Borromean windows of AABC and its parts, in two-Yukawa wells

Particles move in the three-dimensional continuum at zero total momentum, with H = Σkᵢpᵢ² + gΣxᵢⱼ v(rᵢⱼ), p = −i∇ and v(r) = 2 exp(−3r)/r − exp(−r)/r. Here k = ħ²/2m is 1/5 for A, 1 for B and 1/2 for C, and x is 0 for AA, 1 for AB, 0.41 for AC and 1 for BC. Like particles are bosons. For AAB, AAC, ABC and AABC, numbered as written, bound the critical g above which H has negative spectrum. Which can be bound while none of their parts is?

Bounds are rounded outwards (lower ones down, upper ones up), which can only narrow a proved window. The table's ratios come from the printed bounds, and are also rounded outwards.

Counting nodes at zero energy shows that p² + gv first binds at g₀ ∈ [2.9453, 2.9454]. So a pair binds at g₀(kᵢ + kⱼ)/x, which is in [3.534, 3.535] for AB, [5.028, 5.029] for AC and [4.417, 4.419] for BC.
If the kinetic energy T is at least Σaᵢⱼpᵢⱼ², with each pᵢⱼ conjugate to rᵢⱼ, then H ≥ 0 for g ≤ g₀ min(a/x). The naive shares (kᵢ + kⱼ)/(number of bodies − 1) drop each pair's overall motion, and Hall and Post's (kᵢ + kⱼ)(mᵢ + mⱼ)/Σm do not. Better still, take a simplex with squared edges Dᵢⱼ, put (Dⱼₗ − Dᵢₗ)/2Dᵢⱼ of each spectator's pₗ into pᵢⱼ, match T whenever pᵢ = −pⱼ and the rest vanish, and tune D until a is nearly proportional to x. Shares and their equations are exact rationals, used unrounded, and decimals of a/x are rounded down. In the other direction, a trial state has negative energy above g = ⟨T⟩/⟨−Σxv⟩.

AAB. For AB, the naive a/x = 3/5 gives 1.767, and Hall and Post's 0.6545 gives 1.927. Edges D₁₂ = 24 and D₁₃ = 26 give p₁₂ = (p₁ − p₂)/2 and p₁₃ = (p₁ − p₃)/2 + (1/26)p₂. Matching needs
a₁₂ + 0.4260 a₁₃ ≈ 0.4
(1/4) a₁₂ + 1.2899 a₁₃ ≈ 1.2
so T = 0.004 p₁₂² + 0.9295 (p₁₃² + p₂₃²). Now a/x ≥ 0.9295, and nothing binds up to 2.737.

AAC. For AC, the naive a/x = 35/41 gives 2.514, and Hall and Post's 0.9959 gives 2.933. Edges D₁₂ = 22 and D₁₃ = 19 give p₁₂ = (p₁ − p₂)/2 and p₁₃ = (p₁ − p₃)/2 − (3/38)p₂. Matching needs
a₁₂ + (242/361) a₁₃ = 2/5
(1/4) a₁₂ + (425/361) a₁₃ = 7/10
so T = (2/1215) p₁₂² + (722/1215) (p₁₃² + p₂₃²). Now a/x ≥ 1.449, and nothing binds up to 4.267.

ABC. For AB, AC and BC, the naive a/x = (3/5, 35/41, 3/4) gives 1.767, and Hall and Post's (9/10, 1.493, 9/16) gives only 1.656. Edges D₁₂ = 38, D₁₃ = 37 and D₂₃ = 50 give p₁₂ = (p₁ − p₂)/2 + (13/76)p₃, p₁₃ = (p₁ − p₃)/2 + (6/37)p₂ and p₂₃ = (p₂ − p₃)/2 − (1/100)p₁. Matching needs
a₁₂ + 0.1141 a₁₃ + 0.2601 a₂₃ ≈ 1.2
0.1082 a₁₂ + a₁₃ + 0.2401 a₂₃ ≈ 0.7
0.4503 a₁₂ + 0.4385 a₁₃ + a₂₃ ≈ 1.5
so T ≈ 0.9172 p₁₂² + 0.3797 p₁₃² + 0.9204 p₂₃². Now a/x ≥ (0.9172, 0.9262, 0.9204), and nothing binds up to 2.701.

AABC. For AB, AC and BC, the naive a/x = (2/5, 0.5691, 1/2) gives 1.178, and Hall and Post's (0.5538, 0.9193, 9/26) gives only 1.019. Edges D₁₂ = 50, D₁₃ = 57, D₁₄ = 57 and D₃₄ = 69 give p₁₂ = (p₁ − p₂)/2, p₁₃ = (p₁ − p₃)/2 + (7/114)p₂ + (2/19)p₄, p₁₄ = (p₁ − p₄)/2 + (7/114)p₂ + (2/19)p₃ and p₃₄ = (p₃ − p₄)/2. Matching needs
a₁₂ + 0.3847 a₁₃ + 0.3847 a₁₄ ≈ 0.4
(1/4) a₁₂ + 1.3152 a₁₃ + 0.1577 a₁₄ + (1/4) a₃₄ ≈ 1.2
(1/4) a₁₂ + 0.1577 a₁₃ + 1.3152 a₁₄ + (1/4) a₃₄ ≈ 0.7
0.7327 a₁₃ + 0.7327 a₁₄ + a₃₄ ≈ 1.5
so T ≈ 0.0002020 p₁₂² + 0.7356 (p₁₃² + p₂₃²) + 0.3036 (p₁₄² + p₂₄²) + 0.7386 p₃₄². Now a/x ≥ (0.7355, 0.7404, 0.7386), and nothing binds up to 2.166.

Sums of correlated Gaussians (their number and time in brackets) give upper bounds. The last column is the critical g relative to the g at which one of the cluster's pairs first binds, so it is at most 1.
cluster | critical g ≥ | ≤, small basis | ≤, large basis | ratio
AAB | 2.737 | 3.214 (8, 0.1 s) | 3.192 (32, 1.1 s) | [0.774, 0.904]
AAC | 4.267 | 4.857 (8, 0.1 s) | 4.808 (32, 1.2 s) | [0.848, 0.957]
ABC | 2.701 | 3.302 (8, 0.1 s) | 3.242 (32, 0.8 s) | [0.764, 0.918]
AABC | 2.166 | 2.771 (10, 0.4 s) | 2.743 (48, 7.8 s) | [0.612, 0.777]
AAB is bound with no bound part for 3.192 < g ≤ 3.534. AAC is bound with no bound part for 4.808 < g ≤ 5.028. ABC is bound with no bound part for 3.242 < g ≤ 3.534. AABC has negative spectrum before any pair does, but ABC is only excluded up to 2.701, so which of them binds first is undecided.